Bounds from concavity in the Hubbard model on a chain with four-rings, hexagons and five sites per cell at n = 4/5

Spin-½ electrons move on an infinite one-dimensional lattice with sites A, B, C, D and E in each cell. Each cell's bonds, with the far end's cell offset in brackets, are of three types:
  α: A–B, A–D, B–C, C–D
  β: B–E, D–E
  γ: A–C(1), C–A(1)
Coordination numbers are 4 for A and C, 3 for B and D, and 2 for E.

  H = −Σ_bonds t T_ij + Σ_sites U d_i,

with T_ij = Σ_σ (c†_iσ c_jσ + h.c.), n_i = n_i↑ + n_i↓ and d_i = n_i↑ n_i↓. Here t = 1 and U = 1. There are n = 4/5 electrons per site, or 4 per cell, and e is the ground-state energy per site. What do energy bounds at other values of U prove about w = ⟨∂H/∂U⟩ per site, in any ground state at U = 1?

Bounds on e and w are rounded outwards (lower ones down, upper ones up). Gaps come from the printed numbers.

Here w = 0.4⟨d_i on A and C⟩ + 0.4⟨d_i on B and D⟩ + 0.2⟨d_i on E⟩, averaged over equivalent terms. The ground state at U = 1 is a trial state at any other U, so e(U) ≤ e(1) + (U − 1)w. A lower bound at a larger U therefore limits w from below, and one at a smaller U from above.

Lower bounds come from Anderson's argument. In a symmetry-averaged state equivalent terms have equal means, so one cell of H − μ Σ n_i has the same mean as any cluster operator h with the same total coefficient for each type of term. That mean is at least the lowest level of h over all particle numbers. The equivalent sites are A ~ C and B ~ D. The coefficients are optimized on the sites A0 B0 E0 C1, and then on A0 C0 A1 B1 C1 D1 E1 A2, there with T_ij and S_i·S_j allowed on further pairs (S_i the spin at i), in 12 s a point. Sites are named by position, so B1 is site B of cell 1. Upper bounds are from matrix-product states of bond dimension up to 56. The gap between the two is given relative to the energy that the upper bound gains over uncorrelated sites, filled at random so as to minimize just the on-site terms. These have energy 0.

At U = 1, with sites numbered from 1 as listed, the coefficients on four sites, at μ = −0.69, round to
  h = −4 T_12 − 2 T_23 − 2 T_14 + 2.56 d_1 − 0.56 d_4 + 2 d_2 + d_3 + 0.74 n_1 + 0.64 n_4 + 1.38 n_2 + 0.69 n_3.
With 0, 1, 2, … electrons the lowest levels are about 0.00, −3.84, −6.970, −6.969, −6.969, −5.20, −3.06, 3.98, 11.90. The proved minimum gives e ≥ [−6.9704 − 0.69 × 4]/5 ≥ −1.947. A separate certificate, not shown, has less rounded coefficients, and its own minimum over all particle numbers gives −1.946.

At U = 2, the coefficients on four sites, at μ = −0.26, round to
  h = −4 T_12 − 2 T_23 − 2 T_14 + 3.99 d_1 + 0.01 d_4 + 4 d_2 + 2 d_3 + 0.21 n_1 + 0.31 n_4 + 0.52 n_2 + 0.26 n_3.
The levels are about 0.00, −4.48, −7.78, −8.049, −8.050, −6.27, −3.71, 3.70, 12.60. The proved minimum gives e ≥ [−8.0501 − 0.26 × 4]/5 ≥ −1.819. A separate certificate with less rounded coefficients gives −1.818.

The table's other lower bounds, including all those on 8 sites, come from separate certificates that are not shown. Unless stated otherwise, what follows uses the better lower bound in each row.
U | lower bound, 4 sites | lower bound, 8 sites | upper bound | gap
0 | −2.096 | −1.451 | – | –
0.25 | −2.056 | −1.409 | – | –
0.5 | −2.018 | −1.370 | −1.245 | 10%
0.75 | −1.981 | −1.333 | – | –
1 | −1.946 | −1.300 | −1.171 | 11%
1.5 | −1.880 | −1.238 | – | –
2 | −1.818 | −1.183 | −1.049 | 13%
3 | −1.705 | −1.090 | – | –
4 | −1.606 | −1.015 | – | –

The chords from U = 1 are:
  to 0: w ≤ (−1.171 + 1.451) ≤ 0.280
  to 0.25: w ≤ (−1.171 + 1.409)/0.75 ≤ 0.318
  to 0.5: w ≤ (−1.171 + 1.370)/0.5 ≤ 0.398
  to 0.75: w ≤ (−1.171 + 1.333)/0.25 ≤ 0.648
  to 1.5: w ≥ (−1.238 + 1.171)/0.5 ≥ −0.134
  to 2: w ≥ (−1.183 + 1.171) ≥ −0.012
  to 3: w ≥ (−1.090 + 1.171)/2 ≥ 0.040
  to 4: w ≥ (−1.015 + 1.171)/3 ≥ 0.052
So 0.052 ≤ w ≤ 0.280, from U = 4 and 0. The trial state has 0.137 (uncertified). With four sites the range is −0.145 to 0.925. The short chord to 1.5 is not the best, and over so small a step the gap 0.129 amounts to 0.26 in w.

At U = 0.5 the best chords go to 4 and 0: w ≥ (−1.015 + 1.245)/3.5 ≥ 0.065 and w ≤ (−1.245 + 1.451)/0.5 ≤ 0.412, against 0.152 in the trial state.
At U = 2 the best chords go to 4 and 0: w ≥ (−1.015 + 1.049)/2 ≥ 0.017 and w ≤ (−1.049 + 1.451)/2 ≤ 0.201, against 0.105 in the trial state.
These two ranges overlap, so they do not prove that w changes at all. Concavity also fills in the table: e(1.25) is at least the average of −1.300 and −1.238, so at least −1.269, and at most −1.171 + 0.25 × (0.280) ≤ −1.101.